The best shape of cluster for the periodic Anderson model on the simple cubic lattice at n = 1

Spin-½ electrons move on an infinite three-dimensional lattice. Each site i also has a second orbital, labelled i′. The bond vectors, in the lattice basis, are (1,0,0), (0,1,0), (0,0,1). Each site has six bonds.

  H = −Σ_bonds t T_ij + Σ_sites [U₂ d_i′ + ε′ n_i′ − v T_ii′],

with T_ij = Σ_σ (c†_iσ c_jσ + h.c.), n_i = n_i↑ + n_i↓ and d_i = n_i↑ n_i↓. Here t = 1, U₂ = 2, ε′ = −0.5 and v = 2. There is n = 1 electron per site, and e is the ground-state energy per site.

Which of these clusters of four sites gives the highest lower bound on e? Sites are named by position, so 100 is the site at (1,0,0).
  (a) 000 001 010 101
  (b) 000 001 010 100
  (c) 000 001 010 011

Bounds are rounded outwards (lower ones down, upper ones up). Gaps come from the printed numbers.

Averaging a ground state over the lattice's symmetries keeps its energy and gives equivalent terms equal means. So if a cluster operator h has the same total coefficient, for each type of term, as one cell of H − μ Σ (n_i + n_i′), then e − μ = ⟨h⟩, which is at least the lowest level λ of h over all sectors of particle number and Sᶻ. Each bound has its own best μ, and a cluster's means refer to a mixture of the lowest states of h with the right density. A cell has three bonds, so with the sites numbered as listed, equal weights are:
cluster | bonds | shape | weight of a bond | of a site
(a) | 12 13 24 | path | 1 | 1/4
(b) | 12 13 14 | star | 1 | 1/4
(c) | 12 13 24 34 | 4-ring | 3/4 | 1/4

Upper bounds come from trial states. Uncorrelated sites, filled at random so as to minimize just the on-site terms, have energy about −2.2656. A Hartree–Fock state with no appreciable local spins and about equal densities on all sites gives e ≤ −3.4254. Separate rods holding 1/2 of the bonds, in matrix-product states of bond dimension 50, give e ≤ −2.9909. A gap is the distance from a lower bound to −3.4254, relative to the energy −2.2656 + 3.4254 = 1.1598 gained over the uncorrelated sites.

Each bound is at its best μ. N lists the particle numbers in one optimal mixture, with uncertified probabilities.
cluster | equal weights | optimized weights | gap | N | seconds
(a) | −5.3844 | −5.2029 | 153% | 4 | 8
(b) | −4.8761 | −4.6554 | 106% | 2 (0.008), 3 (0.049), 4 (0.899), 5 (0.027), 6 (0.015), others (0.002) | 9
(c) | −4.4465 | −4.4465 | 88% | 4 | 3

Cluster (c) is best either way. Here a cluster with more bonds always gives the better optimized bound. Reweighting helps (b) most, by 0.2207.

The weights of (a), at μ = −1.77, round to
  h = −1.57(T_11′ + T_22′)/2 − 0.43(T_33′ + T_44′)/2 − 1.5 T_12 − 1.5(T_13 + T_24)/2 + 1.57(d_1′ + d_2′)/2 + 0.43(d_3′ + d_4′)/2 + 1.08(n_1′ + n_2′)/2 + 0.19(n_3′ + n_4′)/2 + 1.53(n_1 + n_2)/2 + 0.24(n_3 + n_4)/2.
With 0, 1, 2, … electrons the lowest levels are about 0.00, −1.42, −2.84, −3.14, −3.433, −3.429, −3.38, −3.16, −2.88, −2.40, −1.91, −1.35, −0.62, 0.76, 2.35, 5.21, 8.08. The proved minimum gives e ≥ −3.4330 − 1.77 = −5.2030. A separate certificate, not shown, has less rounded coefficients, and its own minimum over all particle numbers gives −5.2029.

The weights of (b), at μ = −2.09, round to
  h = −0.7 T_11′ − 1.3(T_22′ + T_33′ + T_44′)/3 − 3(T_12 + T_13 + T_14)/3 + 2 d_1′ − 0.1 n_1′ + 1.69(n_2′ + n_3′ + n_4′)/3 + 1.1 n_1 + 0.99(n_2 + n_3 + n_4)/3.
The levels are about 0.00, −1.29, −2.561, −2.563, −2.565, −2.568, −2.570, −2.570, −2.05, −1.37, −0.47, 0.42, 1.32, 2.21, 3.73, 6.51, 9.36. The proved minimum gives e ≥ −2.5702 − 2.09 = −4.6602. A separate certificate with less rounded coefficients gives −4.6554.

For (c) the weights, at μ = −2.024, round to
  h = −2(T_11′ + T_22′ + T_33′ + T_44′)/4 − 3(T_12 + T_13 + T_24 + T_34)/4 + 2(d_1′ + d_2′ + d_3′ + d_4′)/4 + 1.524(n_1′ + n_2′ + n_3′ + n_4′)/4 + 2.024(n_1 + n_2 + n_3 + n_4)/4.
The levels are about 0.00, −1.16, −2.31, −2.37, −2.422, −2.422, −2.422, −2.07, −1.63, −0.86, −0.02, 1.12, 2.27, 3.49, 4.71, 6.90, 9.10. The proved minimum gives e ≥ −2.4225 − 2.024 = −4.4465.

The gap 1.0211 of (c) splits among the terms of H by the difference of their uncertified means:
term | coefficient per site | mean in the bound | in the best trial state | part of the gap
T_ii′ | −2 | 0.7813 | 0.8925 | −0.2224
T_ij | −3 | 0.9104 | 0.5108 | 1.1988
d_i′ | 2 | 0.0045 | 0.0250 | 0.0410
n_i′ | −0.5 | 0.3237 | 0.3163 | 0.0037

Two shapes can share H, each adding its own λ. Pairing (c) with (b) gains nothing at this precision. No other pair was tried.

Result: −4.4465 ≤ e ≤ −3.4254, a gap of 88%. The lower bound comes from cluster (c), as worked above.

With U₂ tripled, the optimized bounds become (a) −5.1869, (b) −4.6441 and (c) −4.4337, so the lead is unchanged.